Bounds on the magnetization of the extended Hubbard model of poly(vinylidene 2,6-pyridinylene)

An infinite chain of C7H5N units is modelled by one π orbital on each of the sites A, B, C, E, F, G, L (carbon); D (imine nitrogen). Each cell's bonds, with the far end's cell offset in brackets, are of five types:
  α: A–B, with t = 2.6
  β: C–D, D–E, with t = 2.4
  γ: C–L, E–F, with t = 2.4
  δ: F–G, G–L, with t = 2.4
  ζ: A–C, E–A(1), with t = 2.2
Coordination numbers are 3 for A, C and E, 1 for B, and 2 for D, F, G and L.

  H = Σ_bonds [−t T_ij + V q_i q_j] + Σ_sites [(U/2) q_i² + ε q_i],

with T_ij = Σ_σ (c†_iσ c_jσ + h.c.) and q_i = n_i − 1. Here V = 2 and U = 6; ε = 0 on A, B, C, E, F, G and L; ε = −1.2 on D. Energies are in eV. There is n = 1 electron per site. Let m be twice the total Sᶻ per site, and e(m) the lowest energy per site at that m. How large can m be in a ground state, with and without a field term −b m?

Bounds are rounded outwards (lower ones down, upper ones up), and the lines' intercepts down. Percentages come from the printed numbers, and the percentage of saturation is rounded up.

Lower bounds come from Anderson's argument. In a symmetry-averaged state equivalent terms have equal means, so one cell of H − μ Σ q_i − 2bSᶻ has the same mean as any cluster operator h with the same total coefficient for each type of term. That mean is at least the lowest level of h over all particle numbers, or the sum of these if several clusters share h. The equivalent sites are C ~ E and F ~ L. The coefficients are optimized on the sites C0 D0 G0 L0 (I) and A0 B0 C0 L0 (II), and then on A0 B0 C0 D0 F0 G0 L0 and C0 D0 E0 F0 A1 B1 C1, in 14 s a point. Sites are named by position, so B1 is site B of cell 1. Upper bounds are from matrix-product states of bond dimension up to 56. The gap between the two is given relative to the energy 2.343 that the lowest trial state gains over uncorrelated sites, filled at random so as to minimize just the on-site terms. These have energy 0.

At m = 1/4, with sites numbered from 1 as listed, the coefficients on four sites, at μ = 0 and b = 2.56, round to
  h on I = −4.8 T_12 − 3.55 T_14 − 4.8 T_34 + 3.21 q_1² + 3 q_2² + 5.96 q_4² + 3 q_3² + 4 q_1 q_2 + 2.89 q_1 q_4 + 4 q_3 q_4 − 1.2 q_2 − 0.53 q_1 − 0.05 q_4 − 6.61 Sᶻ_1 − 5.12 Sᶻ_2 − 10.34 Sᶻ_4 − 5.12 Sᶻ_3.
  h on II = −2.6 T_12 − 1.25 T_34 − 4.4 T_13 + 3 q_1² + 3 q_2² + 2.79 q_3² + 0.04 q_4² + 2 q_1 q_2 + 1.11 q_3 q_4 + 4 q_1 q_3 + 0.53 q_3 + 0.05 q_4 − 5.12 Sᶻ_1 − 5.12 Sᶻ_2 − 3.63 Sᶻ_3 + 0.1 Sᶻ_4.
With 0, 1, 2, … electrons the lowest levels are about 27.84, 5.83, −8.82, −15.16, −17.558, −15.94, −10.65, 2.62, 24.28 on I; 15.36, −0.16, −6.84, −11.624, −11.633, −11.635, −6.47, 0.64, 16.52 on II. The proved minima give e ≥ [−17.5584 − 11.6351 + 2.56 × 2]/8 ≥ −3.010. A separate certificate, not shown, has less rounded coefficients, and its own minima over all particle numbers give −3.009.

At m = 7/8, the coefficients on four sites, at μ = 0.24 and b = 4.73, round to
  h on I = −4.8 T_12 − 4.37 T_14 − 4.8 T_34 + 2.55 q_1² + 3 q_2² + 6.44 q_4² + 3 q_3² + 4 q_1 q_2 + 1.56 q_1 q_4 + 4 q_3 q_4 − 1.44 q_2 − 0.78 q_1 − 0.6 q_4 − 0.24 q_3 − 11.22 Sᶻ_1 − 9.46 Sᶻ_2 − 17.73 Sᶻ_4 − 9.46 Sᶻ_3.
  h on II = −2.6 T_12 − 0.43 T_34 − 4.4 T_13 + 3 q_1² + 3 q_2² + 3.45 q_3² − 0.44 q_4² + 2 q_1 q_2 + 2.44 q_3 q_4 + 4 q_1 q_3 − 0.24 q_1 − 0.24 q_2 + 0.3 q_3 + 0.12 q_4 − 9.46 Sᶻ_1 − 9.46 Sᶻ_2 − 7.7 Sᶻ_3 − 1.19 Sᶻ_4.
The levels are about 27.61, 2.28, −14.43, −20.98, −23.944, −22.87, −17.27, −2.61, 21.49 on I; 17.51, −1.04, −10.54, −13.921, −13.912, −13.915, −10.51, −1.16, 17.39 on II. The proved minima give e ≥ [−23.9444 − 13.9214 + 4.73 × 7]/8 ≥ −0.595. A separate certificate with less rounded coefficients gives −0.592.

The table's other lower bounds, including all those on 7 sites, come from separate certificates that are not shown. Unless stated otherwise, what follows uses the better lower bound in each row. Full polarization is m = 1. Each certificate holds at every m, as a line of slope b below e(m).
m | lower bound, 4 sites | lower bound, 7 sites | upper bound | gap | the better bound's line
0 | −3.308 | −2.427 | −2.343 | 3.6% | −2.427
1/4 | −3.009 | −2.257 | −2.030 | 9.7% | −2.601 + 1.374m
1/2 | −2.366 | −1.747 | −1.551 | 8.4% | −3.087 + 2.68m
5/8 | −1.776 | −1.388 | −1.253 | 5.8% | −3.308 + 3.071m
3/4 | −1.184 | −0.971 | −0.885 | 3.7% | −3.629 + 3.544m
7/8 | −0.592 | −0.488 | −0.455 | 1.4% | −3.897 + 3.896m
The fully polarized state is a single product state, with e(1) = 0 exactly.

Without a field, no line may lie above a trial energy at the ground state's m. Here the state with m = 0 reaches −2.343, so m ≤ (−2.343 + 2.601)/1.374 ≤ 0.19. That is 19% of saturation at most. By convexity and spin reversal e(0) is the minimum, so full polarization costs at least 0.000 + 2.343 = 2.343 and at most 0.000 + 2.427 = 2.427 eV per site. To beat the state with m = 7/8, saturation needs b ≥ (0.000 + 0.455)/0.125 ≥ 3.640.

In a field, m minimizes e − bm. A line a + sm and a trial value Φ of e − bm then require a + (s − b)m ≤ Φ.
  At b = 0.8 the state with m = 0 reaches −2.343, so m ≤ (−2.343 + 3.087)/(2.68 − 0.8) ≤ 0.40.
  At b = 1.6 the state with m = 1/4 reaches −2.430, so m ≤ (−2.430 + 3.308)/(3.071 − 1.6) ≤ 0.60.
  At b = 2.3 the state with m = 1/2 reaches −2.701, so m ≥ (−2.701 + 2.427)/(0 − 2.3) ≥ 0.11 and m ≤ (−2.701 + 3.629)/(3.544 − 2.3) ≤ 0.75.
  At b = 3.1 the state with m = 3/4 reaches −3.210, so m ≥ (−3.210 + 2.601)/(1.374 − 3.1) ≥ 0.35 and m ≤ (−3.210 + 3.897)/(3.896 − 3.1) ≤ 0.87.

Convexity also brackets the field that holds a given m between chords:
  m = 1/4: b ≥ (−2.257 + 2.343)/0.25 ≥ 0.34 and b ≤ (−1.253 + 2.257)/0.375 ≤ 2.68
  m = 1/2: b ≥ (−1.747 + 2.343)/0.5 ≥ 1.19 and b ≤ (−0.455 + 1.747)/0.375 ≤ 3.45
  m = 5/8: b ≥ (−1.388 + 2.030)/0.375 ≥ 1.71 and b ≤ (0.000 + 1.388)/0.375 ≤ 3.71
  m = 3/4: b ≥ (−0.971 + 1.551)/0.25 ≥ 2.32 and b ≤ (0.000 + 0.971)/0.25 ≤ 3.89
  m = 7/8: b ≥ (−0.488 + 0.885)/0.125 ≥ 3.17 and b ≤ (0.000 + 0.488)/0.125 ≤ 3.91